Ten impenetrable particles of unequal masses

Point particles of masses 1, 1, 3, 1, 6, 1, 6, 4, 1 and 6 keep that order in a hard box of length 1. H = −Σ(1/mᵢ)∂ᵢ², and ψ vanishes at every contact, so this is a billiard in a 10-simplex. Bound its ground energy E, in units of π².

Bounds are rounded outwards (lower ones down, upper ones up). Percentages come from the printed bounds.

Equal masses m are free fermions with E = 385/m, and adding mass lowers E, so 385/6 ≤ E ≤ 385.

Let s₀, …, s₁₀ be the gaps. Their product φ is positive, and its local energy Hφ/φ, whose minimum is a lower bound (Barta), is 2/(s₀s₁) + 2/(s₁s₂) + 2/(3s₂s₃) + 2/(s₃s₄) + 1/(3s₄s₅) + 2/(s₅s₆) + 1/(3s₆s₇) + 1/(2s₇s₈) + 2/(s₈s₉) + 1/(3s₉s₁₀). Apply AM–GM with the weights (8, 6, 3, 8, 1, 8, 2, 3, 7, 4)/50. The resulting monomial is least at s = (8, 14, 9, 11, 9, 9, 10, 5, 10, 11, 4)/100, so π²E ≥ 8×50³/(4⁴·5⁵·6⁷·7⁷·8³²·9³⁰·10²⁰·11²²·12⁵·14¹⁴·24⁴)^(1/50), or E ≥ 129.5.

Dropping the kinetic energy of every (k + 1)-th particle turns it into a wall that may stand anywhere. A block between walls costs e/length², and by Hölder the blocks together cost at least (Σ∛e)³. Unequal blocks are triangles and tetrahedra, certified by finite elements. Their e and all cube roots are rounded down.

k | frozen particles | blocks' masses and e | cost
1 | 1, 3, 5, 7, 9 | (1) 1; (1) 1; (1) 1; (4) 1/4; (6) 1/6 | (1 + 1 + 1 + 0.629 + 0.550)³ ≥ 72.98
1 | 2, 4, 6, 8, 10 | (1) 1; (3) 1/3; (6) 1/6; (6) 1/6; (1) 1 | (1 + 0.693 + 0.550 + 0.550 + 1)³ ≥ 54.56
2 | 1, 4, 7, 10 | (1, 3) 3.111; (6, 1) 2.475; (4, 1) 2.812 | (1.459 + 1.352 + 1.411)³ ≥ 75.25
2 | 2, 5, 8 | (1) 1; (3, 1) 3.111; (1, 6) 2.475; (1, 6) 2.475 | (1 + 1.459 + 1.352 + 1.352)³ ≥ 137.6
2 | 3, 6, 9 | (1, 1) 5; (1, 6) 2.475; (6, 4) 1.031; (6) 1/6 | (1.709 + 1.352 + 1.010 + 0.550)³ ≥ 98.67
3 | 1, 5, 9 | (1, 3, 1) 10.83; (1, 6, 4) 5.857; (6) 1/6 | (2.212 + 1.802 + 0.550)³ ≥ 95.06
3 | 2, 6, 10 | (1) 1; (3, 1, 6) 5.925; (6, 4, 1) 5.678 | (1 + 1.809 + 1.784)³ ≥ 96.89
3 | 3, 7 | (1, 1) 5; (1, 6, 1) 9.806; (4, 1, 6) 5.466 | (1.709 + 2.140 + 1.761)³ ≥ 176.5
3 | 4, 8 | (1, 1, 3) 10.12; (6, 1, 6) 4.941; (1, 6) 2.475 | (2.163 + 1.703 + 1.352)³ ≥ 142.0

Each particle moves in k of its k + 1 rows, so E ≥ 72.98 + 54.56 ≥ 127.5, E ≥ (75.25 + 137.6 + 98.67)/2 ≥ 155.7 and E ≥ (95.06 + 96.89 + 176.5 + 142.0)/3 ≥ 170.1. From above, try Πsᵃ, with a power a for each gap.

gap | adjacent Σ1/m | a | Σ(1/m)/(2a − 1) | mean s
s₀ | 1 | 3/2 | 1/2 | 4/42.5 = 0.094
s₁ | 1 + 1 = 2 | 7/4 | 4/5 | 4.5/42.5 = 0.106
s₂ | 1 + 1/3 = 4/3 | 3/2 | 2/3 | 4/42.5 = 0.094
s₃ | 1/3 + 1 = 4/3 | 3/2 | 2/3 | 4/42.5 = 0.094
s₄ | 1 + 1/6 = 7/6 | 3/2 | 7/12 | 4/42.5 = 0.094
s₅ | 1/6 + 1 = 7/6 | 3/2 | 7/12 | 4/42.5 = 0.094
s₆ | 1 + 1/6 = 7/6 | 3/2 | 7/12 | 4/42.5 = 0.094
s₇ | 1/6 + 1/4 = 5/12 | 1 | 5/12 | 3/42.5 = 0.071
s₈ | 1/4 + 1 = 5/4 | 3/2 | 5/8 | 4/42.5 = 0.094
s₉ | 1 + 1/6 = 7/6 | 3/2 | 7/12 | 4/42.5 = 0.094
s₁₀ | 1/6 | 1 | 1/6 | 3/42.5 = 0.071

With Σ(2a + 1) = 42.5 and the fourth column's sum, Dirichlet's integral gives π²E ≤ 41.5×40.5×(247/40)/4. A polynomial factor improves on it:

degree | terms | E ≤ | excess over 176.5 | time
0 | 1 | 262.9 | 49% | 7 ms
1 | 11 | 257.1 | 46% | 8 ms
2 | 66 | 236.1 | 34% | 10 ms
3 | 286 | 229.7 | 30% | 0.2 s

So 176.5 ≤ E ≤ 229.7, where the lower bound is the cost of freezing particles 3 and 7, since each row is a bound by itself. The last trial state has the mean gaps (0.091, 0.114, 0.100, 0.099, 0.095, 0.094, 0.094, 0.069, 0.096, 0.094, 0.054).